⁵²Ti in the f7/2–p3/2 shell model with a contact force, spin 2

⁵²Ti is modelled as two protons and ten neutrons outside an inert ⁴⁰Ca core, in the finite basis of the orbits 0f7/2 and 1p3/2 at ε = 0 and 2.1 MeV. They interact only through the contact force −C b³ δ(r₁ − r₂), for oscillator orbitals of length b, with C = 80 MeV for pairs of isospin 0 and 50 MeV for isospin 1. Bound E, the lowest of the 62 levels with spin I = 2.

After allowing for any numerical error, bounds are rounded outwards (lower ones down, upper ones up). Gaps come from the printed numbers.

Diagonal elements of the interaction V, in MeV:
f7/2–f7/2, J = 0…7: −2.43, −2.04, −0.58, −0.96, −0.28, −0.91, −0.14, −1.59
f7/2–p3/2, J = 2…5: −0.75, −0.83, −0.07, −1.46 (T = 0) and −0.70, 0, −0.22, 0 (T = 1)
p3/2–p3/2, J = 0…3: −1.80, −1.73, −0.36, −1.73
Between J = 0 pairs in f7/2, p3/2, V ≈ [−2.43, −0.97; −0.97, −1.80].

Average over all determinants of protons (f7/2)², neutrons (f7/2)⁸ (p3/2)². Pair counts times means of the unrounded V, isospin 0 then 1, are 9·(−1.2971) + 36·(−0.3474) for f7/2–f7/2, 2·(−0.8214) + 18·(−0.1711) for f7/2–p3/2 and 1·(−0.6002) for p3/2–p3/2. With Σε = 4.2, this centroid, taken without regard to spin, is −25.30.

H is the sum over 66 pairs of V + (ε₁ + ε₂)/11, whose lowest eigenvalues, with their (J, T), are at least −3.019 (0, 1), −2.617 (1, 0), −1.886 (3, 0) and −1.774 (5, 0). So E ≥ 66·(−3.019) ≥ −199.26. By Yang's bound one pair state holds at most 12·14/(2·24) = 7/2 pairs, so filling the multiplets gives E ≥ (21/2)·(−3.019) + (21/2)·(−2.617) + (49/2)·(−1.886) + (41/2)·(−1.774) ≥ −141.76.

Minimizing ⟨H⟩ over two-body density matrices that obey necessary conditions gives a lower bound. Coupled to good angular momentum, the matrix has 30 entries, with ⟨I²⟩ = 6 (which fixes the spin only on average) and ⟨T²⟩ ≥ 20. D, Q and G require ⟨O†O⟩ ≥ 0 for O = aa, a†a† and a†a, and T1 and T2 require ⟨O†O + OO†⟩ ≥ 0 for a†a†a† and a†a†a, in blocks labelled by the rank and isospin of O. Where a row's optimum clearly violates a block not yet imposed, one is named. The last row gives up isospin averaging, to fix exactly Z = 2 valence protons.
conditions | blocks, largest size | E ≥ | gap | violated eigenvalue | time
D | 12, 3 | −120.48 | 3589% | G(1, 0): −6.6 | 20 ms
DQ | 24, 3 | −119.23 | 3541% | G(1, 0): −5.0 | 30 ms
DG | 28, 4 | −38.12 | 397% | Q(5, 0): −0.14 | 50 ms
DQG | 40, 4 | −36.48 | 333% | T2(3/2, 1/2): −0.33 | 60 ms
+T1 | 58, 12 | −32.92 | 195% | T2(1/2, 1/2): −0.081 | 0.1 s
+T2 | 79, 34 | −31.62 | 145% | – | 0.4 s
+sharp Z | 86, 68 | −29.27 | 54% | – | 2 s
From above, diagonalization (396 states, 60 ms) gives −27.88. So −29.27 ≤ E ≤ −27.88 MeV, with the lower bound from the +sharp Z row, whose own certificate isn't printed. Gaps to that upper bound are shares of 2.58 MeV, the trial state's gain below the centroid.

In the trial state, the DQG certificate's squares make up its gap of 8.60 MeV (G 47%, D 27%, Q 26%). Of its 16 G blocks, these matter most. Listed, from unrounded values, are the lowest eigenvalue at the DQ optimum, the MeV lost if the block is dropped, its squares' value in the trial state, and the main transitions in its leading square.
block | eigenvalue | loss | value | transitions
(3, 0) | −5.00 | 7.3 | 0.67 | 64% f7/2→f7/2, 36% p3/2→p3/2
(5, 0) | −2.60 | 3.9 | 0.83 | 58% f7/2→f7/2, 21% f7/2→p3/2, 21% p3/2→f7/2
(2, 0) | −2.60 | 1.5 | 0.65 | 50% f7/2→p3/2, 50% p3/2→f7/2
(1, 0) | −5.00 | 0.75 | 0.30 | 97% p3/2→p3/2
(4, 0) | −2.60 | 0.51 | 0.46 | 50% f7/2→p3/2, 50% p3/2→f7/2
(7, 0) | −1.25 | 0.14 | 0.10 | 100% f7/2→f7/2
(1, 1) | −1.33 | 0.059 | 0.51 | 59% p3/2→p3/2, 41% f7/2→f7/2
(3, 1) | −1.33 | 0.010 | 0.53 | 54% p3/2→p3/2, 16% f7/2→f7/2, 15% f7/2→p3/2

The orbits' occupations (uncertified), and the number of pairs in the fullest J = 0 isotriplet:
optimum | f7/2 | p3/2 | pairs
DQ | 8.00 | 4.00 | 35.95
DQG | 8.00 | 4.00 | 2.78
+T1 | 9.65 | 2.35 | 2.47
+T2 | 10.01 | 1.99 | 2.09
diagonalization | 9.87 | 2.13 | 1.82

With ⟨H⟩ ≤ −27.88 added, the last rung proves that the lowest state has, on average, 8.58 to 10.01 nucleons in f7/2 and 1.99 to 3.42 in p3/2.